7 repelling beads joined by 7 springs

Classical beads a to g move in three dimensions. Each of the springs ab, ae, bc, cd, ce, cf, cg has the energy r²/2, and each of the 21 pairs of beads adds −ln r, r being their distance. Springs can cross. Enclose the lowest energy E₀.

Bounds are rounded outwards (lower ones down, upper ones up), the best c down, and energies in other dimensions up. Unless stated otherwise, gaps come from the printed bounds.

For any w > 0, −ln r ≥ m(w) − wr²/2 with m = (1 + ln w)/2, and equality at w = 1/r². Giving each pair a weight w leaves Σ m(w) plus a quadratic form in the positions, with the matrix Ω = L − L(w), where L is the springs' graph Laplacian and L(w) that of the weights. So Ω ⪰ 0 proves E₀ ≥ Σ m(w).

Equal weights. The degrees are 2, 2, 5, 1, 2, 1, 1, and det(λ − L) = λ(λ − 1)²(λ − 2)(λ³ − 10λ² + 26λ − 14). Its lowest nonzero root, 0.7269, must cover the eigenvalue 7w of L(w), so w = 0.1038 (rounded down) and E₀ ≥ −13.29.

Paths. There are 7, 11, 3 pairs at graph distances D = 1, 2, 3. Try w = c/D². By Cauchy–Schwarz a pair's r² is at most D times the sum of r² along a shortest path, so it loads each spring there by c/D, shared equally among such paths. The loads, divided by c, are
bc ce: 1 + 4/2 + (3/2)/3 = 3.5
cd cf cg: 1 + 4/2 + 1/3 = 3.3333
ab ae: 1 + 1/2 + (3/2)/3 = 2
Loads up to 1 keep Ω ⪰ 0, so c ≈ 0.2857. The unrounded c gives m ≈ −0.1264, −0.8195, −1.2250 and E₀ ≥ −13.58. Testing Ω directly allows c = 0.3735, for −10.77.

Free weights. E is convex in the Gram matrix of the beads, so its minimum in 6 dimensions is easy to find, and its unrounded distances give the best w, here rounded down.
pairs | D | r | w | m | r in 3D
ab ae | 1 | 1.348 | 0.55 | 0.2011 | 1.34
bc ce | 1 | 1.923 | 0.27 | −0.1547 | 1.93
cd cf cg | 1 | 1.823 | 0.3 | −0.1020 | 1.82
ac | 2 | 2.896 | 0.119 | −0.5643 | 2.92
bd bf bg de ef eg | 2 | 3.288 | 0.0925 | −0.6903 | 2.99–3.62
be | 2 | 1.489 | 0.45 | 0.1007 | 1.45
df dg fg | 2 | 2.559 | 0.152 | −0.4419 | 2.51–2.59
ad af ag | 3 | 4.231 | 0.0558 | −0.9430 | 4.24–4.29
Ω has the diagonal 0.614, 0.453, 3.441, 0.155, 0.453, 0.155, 0.155, and exact elimination finds only the positive pivots 0.614, 0.122, 0.05, 0.002, 0.001, 0.002. So E₀ ≥ −8.974. Weights of 14 digits (<0.01 s) give −8.956, and with the best of 150 descents in 3D,
−8.956 ≤ E₀ ≤ −8.925.

Relative to the spring energy, which the virial theorem fixes at 10.5, the gap is 42% with equal weights, 44% with paths, 18% with the best c and 0.30% with free weights. The relaxed optimum spans 4 dimensions (numerically), with Σx² = 16.6, 3.27, 3.27, 1.11 along its principal axes. The trial has Σx² = 16.9, 4.15, 3.35. Of the gap, from unrounded values, 0.1% is the quadratic form Ω, and the tangents lose 99.9%, led by the rows of bd (94.2%), df (2.6%) and be (2.2%). The best energies found in 1D (−5.755) and in 2D (−8.640) obey the same bound.